Casimir bounds for Cr₁₃ as a ring of 13

All 13 sites are Cr³⁺ (s = 3/2). H = Σ J Sᵢ·Sⱼ over 13 bonds (model values, cm⁻¹):
J = 8 on 1–2, 1–13, 2–3, 3–4, 4–5, 5–6, 6–7, 7–8, 8–9, 9–10, 10–11, 11–12, 12–13
Bound E₀, the lowest of its 6.7×10⁷ energies, by splitting H into solvable pieces.

Bounds, including those in the coupled state's steps, are rounded outwards (lower ones down, upper ones up). Gaps, the slack and its shares come from the printed numbers.

If H is a sum of pieces, E₀ is at least the sum of their lowest eigenvalues. S(A) sums the spins on the sites A, so S(A)² = Σ s(s+1) + 2Σ Sᵢ·Sⱼ. Two such spins of sizes a and b, coupled to c (written a ⊗ b → c), have S(A)·S(B) = [c(c+1) − a(a+1) − b(b+1)]/2. Images are under the 26 symmetries generated by (2 13)(3 12)(4 11)(5 10)(6 9)(7 8) and (1 2 3 4 5 6 7 8 9 10 11 12 13).

Minimizing each bond, E₀ ≥ −13×8×(3/2)×(3/2 + 1) = −390. That would need S₁·S(2,13) = −2×3.75 = −7.5, below its minimum −6.

A star is a site with some of its neighbours. A linear program shares the couplings among stars:
  4 S₁·S(2,13) ≥ −4×(3/2)×(3 + 1) = −24 [13 images]
Pairs in several pieces get their full J: 2×4 = 8 on 1–2 (and pairs equivalent by symmetry). So E₀ ≥ −13×24 = −312.

Any state's mean energy bounds E₀ from above. A collinear state with 2, 4, 6, 8, 10, 12 down frustrates 1–13 and gives −12×18 + 18 = −198. In a coupled state Sᵢ acts as gᵢS(A) (projection theorem), with g = 1 at first. Joining A to B adds the energy K times the product S(A)·S(B), where K = Σ J gᵢgⱼ over the bonds between them:
  Align S(5,7) to 3: g = 1/2.
  Align S(8,10) to 3: g = 1/2.
  S(8,10) with S₉, 3 ⊗ 3/2 → 3/2: product (3.75 − 12 − 3.75)/2 = −6, K = 2×8×(1/2) = 8, energy −48; g scales by (12 − 6)/3.75 = 8/5 and −3/5.
  S(8,9,10) with S₁₂, 3/2 ⊗ 3/2 → 3: product (12 − 3.75 − 3.75)/2 = 2.25, K = 0, energy 0; g scales by 1/2 and 1/2.
  S(8,9,10,12) with S₁₁, 3 ⊗ 3/2 → 3/2: product (3.75 − 12 − 3.75)/2 = −6, K = 8×(2/5) + 8×(1/2) = 7.2, energy −43.2; g scales by (12 − 6)/3.75 = 8/5 and −3/5.
  S(5,7) with S₆, 3 ⊗ 3/2 → 3/2: product (3.75 − 12 − 3.75)/2 = −6, K = 2×8×(1/2) = 8, energy −48; g scales by (12 − 6)/3.75 = 8/5 and −3/5.
  S₃ with S(5,6,7), 3/2 ⊗ 3/2 → 3: product (12 − 3.75 − 3.75)/2 = 2.25, K = 0, energy 0; g scales by 1/2 and 1/2.
  S(3,5,6,7) with S₄, 3 ⊗ 3/2 → 3/2: product (3.75 − 12 − 3.75)/2 = −6, K = 8×(1/2) + 8×(2/5) = 7.2, energy −43.2; g scales by (12 − 6)/3.75 = 8/5 and −3/5.
  S₁ with S(3…7), 3/2 ⊗ 3/2 → 3: product (12 − 3.75 − 3.75)/2 = 2.25, K = 0, energy 0; g scales by 1/2 and 1/2.
  S(1,3…7) with S₂, 3 ⊗ 3/2 → 3/2: product (3.75 − 12 − 3.75)/2 = −6, K = 8×(1/2) + 8×(2/5) = 7.2, energy −43.2; g scales by (12 − 6)/3.75 = 8/5 and −3/5.
  S(1…7) with S(8…12), 3/2 ⊗ 3/2 → 3: product (12 − 3.75 − 3.75)/2 = 2.25, K = 8×(64/125)×(16/25) = 8192/3125, energy < 5.90; g scales by 1/2 and 1/2.
  S(1…12) with S₁₃, 3 ⊗ 3/2 → 3/2: product (3.75 − 12 − 3.75)/2 = −6, K = 2×8×(2/5) = 6.4, energy −38.4.
So E₀ ≤ −2×48 − 3×43.2 + 5.90 − 38.4 = −258.10, with S = 3/2.

method | certified E₀ | relative gap to −290.11
13 bonds | ≥ −390.00 | 34%
+ 13 stars | ≥ −312.00 | 7.5%
+ mixtures of S(A)², S(B)², S(A)·S(B) on pairs, ≤ 6 connected sites, stars or bicliques (<0.1 s) | ≥ −312.00 | 7.5%
SDP, ⟨O†O⟩ ≥ 0 for O linear in the spins (6 moments, <0.1 s) | ≥ −378.67 | 31%
SDP, O quadratic (153 moments, 0.3 s) | ≥ −294.94 | 1.7%
collinear | ≤ −198.00 | 32%
coupled | ≤ −258.10 | 11%
matrix-product state (80 multiplets kept, S = 1/2, 4 s) | ≤ −290.11 | 0

Uncertified ⟨Sᵢ·Sⱼ⟩, averaged over images, in the matrix-product state (coupled state in brackets): −2.79 (−2.48) on 1–2. The last split's slack, −290.11 + 312 = 21.89, divides among its pieces by how far their means in that state (from unrounded correlations) exceed their minima:
piece | mean | minimum | share with images
4 S₁·S(2,13) | −22.32 | −24 | 100%